³⁹Cl in the s1/2–d3/2–f7/2 shell model with a Gaussian force, spin 5/2

³⁹Cl is modelled as three protons and eight neutrons outside an inert ²⁸Si core, in the finite basis of the orbits 1s1/2, 0d3/2 and 0f7/2 at ε = 0, 1.3 and 3.6 MeV. They interact only through the force v exp(−r₁₂²/(0.8 b)²), for oscillator orbitals of length b, with v = −40, −40, 8 and 8 MeV in triplet-even, singlet-even, triplet-odd and singlet-odd states. Bound E, the lowest of the 9,806 levels with spin I = 5/2 and either parity.

After allowing for any numerical error, bounds are rounded outwards (lower ones down, upper ones up). Gaps come from the printed numbers, and each set of other percentages is rounded to sum to 100%, counting any unlisted rest.

Some diagonal elements of the interaction V, in MeV:
d3/2–d3/2, J = 0…3: −1.38, −1.04, −0.32, −1.54
d3/2–f7/2, J = 2…5: −2.13, −0.99, −0.59, −1.46 (T = 0) and 0.24, −0.15, 0.07, −1.19 (T = 1)
f7/2–f7/2, J = 0…7: −1.78, −0.91, −0.52, −0.62, −0.25, −0.65, −0.14, −1.55
Between J = 0 pairs in s1/2, d3/2, f7/2, V ≈ [−2.06, −0.62, −0.80; −0.62, −1.38, −1.65; −0.80, −1.65, −1.78].

Average over all determinants of protons (s1/2)² (d3/2)¹, neutrons (s1/2)² (d3/2)⁴ (f7/2)². Pair counts times means of the unrounded V, isospin 0 then 1, are 3·(−2.0580) + 3·(−2.0580) for s1/2–s1/2, 5·(−1.2587) + 15·(−0.3047) for s1/2–d3/2, 2·(−1.0134) + 6·(−0.2596) for s1/2–f7/2, 2.5·(−1.3901) + 7.5·(−0.4958) for d3/2–d3/2, 1·(−1.2194) + 9·(−0.3807) for d3/2–f7/2 and 1·(−0.3024) for f7/2–f7/2. With Σε = 13.7, this centroid, taken without regard to spin, is −25.24.

H is the sum over 55 pairs of V + (ε₁ + ε₂)/10, whose lowest eigenvalues, with their (J, T), are at least −3.461 (0⁺, 1), −2.638 (1⁺, 0), −1.930 (1⁺, 0) and −1.643 (2⁻, 0). So E ≥ 55·(−3.461) ≥ −190.36. By Sasaki's bound one pair state holds at most (11 − 1)/2 = 5 pairs, so filling the multiplets gives E ≥ 15·(−3.461) + 15·(−2.638) + 15·(−1.930) + 10·(−1.643) ≥ −136.87.

Minimizing ⟨H⟩ over two-body density matrices that obey necessary conditions gives a lower bound. Coupled to good angular momentum, the matrix has 47 entries, with ⟨I²⟩ = 35/4 (which fixes the spin only on average) and ⟨T²⟩ ≥ 35/4. D, Q and G require ⟨O†O⟩ ≥ 0 for O = aa, a†a† and a†a, and T1 and T2 require ⟨O†O + OO†⟩ ≥ 0 for a†a†a† and a†a†a, in blocks labelled by the rank, parity and isospin of O. Where a row's optimum clearly violates a block not yet imposed, one is named. The last row gives up isospin averaging, to fix exactly Z = 3 valence protons.
conditions | blocks, largest size | E ≥ | gap | violated eigenvalue | time
D | 18, 4 | −153.09 | 6848% | G(1⁺, 0): −11 | 30 ms
DQ | 36, 4 | −141.10 | 6197% | G(1⁺, 0): −4.5 | 50 ms
DG | 42, 5 | −35.18 | 440% | Q(1⁺, 0): −0.18 | 70 ms
DQG | 60, 5 | −34.54 | 405% | T2(5/2⁻, 1/2): −0.13 | 0.1 s
+T1 | 93, 13 | −33.65 | 357% | T2(3/2⁺, 1/2): −0.091 | 0.2 s
+T2 | 132, 38 | −31.53 | 242% | – | 0.6 s
+sharp Z | 144, 76 | −29.10 | 110% | – | 6 s
From above, diagonalization in the better parity sector (40,393 states, 5 s) gives −27.08. So −29.10 ≤ E ≤ −27.08 MeV, with the lower bound from the +sharp Z row, whose own certificate isn't printed. Gaps to that upper bound are shares of 1.84 MeV, the trial state's gain below the centroid.

In the trial state, the DQG certificate's squares make up its gap of 7.46 MeV (G 75%, D 24%, Q 1%). Of its 24 G blocks, these matter most. Listed, from unrounded values, are the lowest eigenvalue at the DQ optimum, the MeV lost if the block is dropped, its squares' value in the trial state, and the main transitions in its leading square.
block | eigenvalue | loss | value | transitions
(1⁺, 0) | −4.50 | 4.6 | 0.80 | 32% d3/2→s1/2, 27% d3/2→d3/2, 24% f7/2→f7/2
(2⁻, 0) | −2.17 | 3.0 | 0.40 | 89% f7/2→d3/2, 11% d3/2→f7/2
(3⁻, 0) | −2.05 | 2.0 | 0.62 | 65% f7/2→s1/2, 17% f7/2→d3/2, 10% d3/2→f7/2
(3⁺, 0) | −4.04 | 2.0 | 0.87 | 100% f7/2→f7/2
(1⁺, 1) | −1.42 | 1.3 | 0.96 | 50% s1/2→s1/2, 28% f7/2→f7/2, 16% d3/2→d3/2
(4⁻, 0) | −2.05 | 1.1 | 0.14 | 86% f7/2→s1/2, 12% f7/2→d3/2
(5⁻, 0) | −1.94 | 0.45 | 0.31 | 79% f7/2→d3/2, 21% d3/2→f7/2
(5⁺, 0) | −0.87 | 0.35 | 0.84 | 100% f7/2→f7/2

The orbits' occupations (uncertified), and the number of pairs in the fullest J = 0 isotriplet:
optimum | s1/2 | d3/2 | f7/2 | pairs
DQ | 2.00 | 4.00 | 5.00 | 37.83
DQG | 3.22 | 5.06 | 2.72 | 2.78
+T1 | 3.18 | 4.76 | 3.06 | 3.21
+T2 | 3.71 | 5.12 | 2.17 | 2.88
diagonalization | 3.86 | 4.92 | 2.22 | 2.83

With ⟨H⟩ ≤ −27.08 added, the last rung proves that the lowest state has, on average, 2.61 to 4.00 nucleons in s1/2, 3.44 to 5.80 in d3/2 and 1.99 to 4.01 in f7/2.